The zero-point energy of springs on a graph of five sites and five bonds

Each site has a position x and a momentum p = −i∂/∂x. Enclose the lowest eigenvalue E₀ of
  (a) 2H = Σ pᵢ² + 3x₁² + 3x₂² + 3x₃² + 3x₄² + 3x₅² + (x₁ − x₂)² + (x₁ − x₃)² + (x₂ − x₃)² + (x₃ − x₄)² + (x₄ − x₅)²
  (b) 2H = Σ pᵢ² + 4x₁² + x₂² + 4x₃² + 3x₄² + 3x₅² + (x₁ − x₂)² + (x₁ − x₃)² + 4(x₂ − x₃)² + 2(x₃ − x₄)² + 2(x₄ − x₅)²
  (c) 2H = Σ pᵢ² + x₁² + x₂² + x₃² + 4x₄² + x₅² + 3(x₁ − x₂)² + 3(x₁ − x₃)² + 3(x₂ − x₃)² + 4(x₃ − x₄)² + (x₄ − x₅)²

Bounds are rounded outwards (lower ones down, upper ones up), and the rounded matrix W has its diagonal lowered where the proof needs it. Percentages come from the rounded numbers as printed.

(a) The potential is xᵀKx/2, with K = [[5, −1, −1, 0, 0], [−1, 5, −1, 0, 0], [−1, −1, 6, −1, 0], [0, 0, −1, 5, −1], [0, 0, 0, −1, 4]]. Dropping the springs gives E₀ ≥ 5√3/2 ≥ 4.3301, and a product of Gaussians gives E₀ ≤ ½Σ√Kᵢᵢ = 1 + 3√5/2 + √6/2 ≤ 5.5789. The exact answer is ½ tr √K, so let W be a rounded, symmetric √K. With A = ∇ + Wx and R = K − W², 2H = A†·A + ΣWᵢᵢ + xᵀRx. If R is diagonally dominant then R ⪰ 0, and ½ tr W is a lower bound. The energy of the state exp(−xᵀWx/2) exceeds that by ¼ tr(RW⁻¹), which is at most (tr R)/(4w) if W ⪰ w > 0.

Take W = [[2.1, −0.2, −0.2, 0, 0], [−0.2, 2.1, −0.2, 0, 0], [−0.2, −0.2, 2.3, −0.2, 0], [0, 0, −0.2, 2.1, −0.2], [0, 0, 0, −0.2, 1.9]].
Then R = [[0.51, −0.2, −0.16, −0.04, 0], [−0.2, 0.51, −0.16, −0.04, 0], [−0.16, −0.16, 0.59, −0.12, −0.04], [−0.04, −0.04, −0.12, 0.51, −0.2], [0, 0, −0.04, −0.2, 0.35]], whose diagonal dominates by 0.11, 0.11, 0.11, 0.11, 0.11. So E₀ ≥ 5.25. Gershgorin's discs give w = 1.7, and E₀ ≤ 5.25 + 2.47/(4·1.7) = 3817/680 ≤ 5.6133, which does not improve on the earlier upper bound.

Take W = [[2.15, −0.25, −0.25, 0, 0], [−0.25, 2.15, −0.25, 0, 0], [−0.25, −0.25, 2.35, −0.2, 0], [0, 0, −0.2, 2.15, −0.25], [0, 0, 0, −0.25, 1.95]].
Then R = [[0.2525, 0.0125, 0.0625, −0.05, 0], [0.0125, 0.2525, 0.0625, −0.05, 0], [0.0625, 0.0625, 0.3125, −0.1, −0.05], [−0.05, −0.05, −0.1, 0.275, 0.025], [0, 0, −0.05, 0.025, 0.135]], whose diagonal dominates by 0.1275, 0.1275, 0.0375, 0.05, 0.06. So E₀ ≥ 5.375. Gershgorin's discs give w = 1.65, and E₀ ≤ 5.375 + 1.2275/(4·1.65) ≤ 5.5610.

Hence 5.375 ≤ E₀ ≤ 5.5610, a gap of 15% of the upper bound on what the springs add (5.561 − 4.3301 = 1.2309). Numerically (uncertified) E₀ ≈ 5.5198, so the lower bound has 78% of the slack.

(b) Now K = [[6, −1, −1, 0, 0], [−1, 6, −4, 0, 0], [−1, −4, 11, −2, 0], [0, 0, −2, 7, −2], [0, 0, 0, −2, 5]]. Without springs, E₀ ≥ 5/2 + √3 ≥ 4.2320, and a product of Gaussians gives E₀ ≤ ½Σ√Kᵢᵢ = √5/2 + √6 + √7/2 + √11/2 ≤ 6.5488.

Keeping only the diagonal and the bonds, take W = [[2.3, −0.2, −0.2, 0, 0], [−0.2, 2.1, −0.7, 0, 0], [−0.2, −0.7, 3, −0.4, 0], [0, 0, −0.4, 2.4, −0.4], [0, 0, 0, −0.4, 2.1]].
Then R = [[0.63, −0.26, −0.08, −0.08, 0], [−0.26, 1.06, −0.47, −0.28, 0], [−0.08, −0.47, 1.31, 0.16, −0.16], [−0.08, −0.28, 0.16, 0.92, −0.2], [0, 0, −0.16, −0.2, 0.43]], whose diagonal dominates by 0.21, 0.05, 0.44, 0.2, 0.07. So E₀ ≥ 5.95. Gershgorin's discs give w = 1.2, and E₀ ≤ 5.95 + 4.35/(4·1.2) = 1097/160 ≤ 6.8563, which does not improve on the earlier upper bound.

Take W = [[2.35, −0.25, −0.2, 0, 0], [−0.25, 2.25, −0.75, −0.05, 0], [−0.2, −0.75, 3.15, −0.35, −0.05], [0, −0.05, −0.35, 2.5, −0.4], [0, 0, −0.05, −0.4, 2.1]].
Then R = [[0.375, 0, −0.0875, −0.0825, −0.01], [0, 0.31, −0.0175, −0.025, −0.0575], [−0.0875, −0.0175, 0.35, −0.08, 0.1225], [−0.0825, −0.025, −0.08, 0.465, −0.1775], [−0.01, −0.0575, 0.1225, −0.1775, 0.4275]], whose diagonal dominates by 0.195, 0.21, 0.0425, 0.1, 0.06. So E₀ ≥ 6.175. Gershgorin's discs give w = 1.2, and E₀ ≤ 6.175 + 1.9275/(4·1.2) = 4209/640 ≤ 6.5766, which does not improve on the earlier upper bound.

Hence 6.175 ≤ E₀ ≤ 6.5488, a gap of 16% of the upper bound on what the springs add (6.5488 − 4.232 = 2.3168). Numerically E₀ ≈ 6.3708, so the lower bound has 52% of the slack.

(c) Now K = [[7, −3, −3, 0, 0], [−3, 7, −3, 0, 0], [−3, −3, 11, −4, 0], [0, 0, −4, 9, −1], [0, 0, 0, −1, 2]]. Without springs, E₀ ≥ 3, and a product of Gaussians gives E₀ ≤ ½Σ√Kᵢᵢ = 3/2 + √2/2 + √7 + √11/2 ≤ 6.5112.

Keeping only the diagonal and the bonds, take W = [[2.3, −0.7, −0.6, 0, 0], [−0.7, 2.3, −0.6, 0, 0], [−0.6, −0.6, 3, −0.7, 0], [0, 0, −0.7, 2.7, −0.2], [0, 0, 0, −0.2, 1.2]].
Then R = [[0.86, −0.14, −0.24, −0.42, 0], [−0.14, 0.86, −0.24, −0.42, 0], [−0.24, −0.24, 0.79, −0.01, −0.14], [−0.42, −0.42, −0.01, 1.18, −0.22], [0, 0, −0.14, −0.22, 0.52]], whose diagonal dominates by 0.06, 0.06, 0.16, 0.11, 0.16. So E₀ ≥ 5.75. Gershgorin's discs give w = 1, and E₀ ≤ 5.75 + 4.21/(4·1) = 6.8025, which does not improve on the earlier upper bound.

Take W = [[2.42, −0.68, −0.62, −0.1, −0.02], [−0.68, 2.42, −0.62, −0.1, −0.02], [−0.62, −0.62, 3.08, −0.68, −0.04], [−0.1, −0.1, −0.68, 2.86, −0.24], [−0.02, −0.02, −0.04, −0.24, 1.36]].
Then R = [[0.2864, −0.1036, −0.0804, 0.0336, 0.0132], [−0.1036, 0.2864, −0.0804, 0.0336, 0.0132], [−0.0804, −0.0804, 0.2808, −0.0944, −0.0104], [0.0336, 0.0336, −0.0944, 0.2804, −0.0184], [0.0132, 0.0132, −0.0104, −0.0184, 0.0904]], whose diagonal dominates by 0.0556, 0.0556, 0.0152, 0.1004, 0.0352. So E₀ ≥ 6.07. Gershgorin's discs give w = 1, and E₀ ≤ 6.07 + 1.2244/(4·1) = 6.3761.

Hence 6.07 ≤ E₀ ≤ 6.3761, a gap of 9.1% of the upper bound on what the springs add (6.3761 − 3 = 3.3761). Numerically E₀ ≈ 6.1886, so the upper bound has 61% of the slack.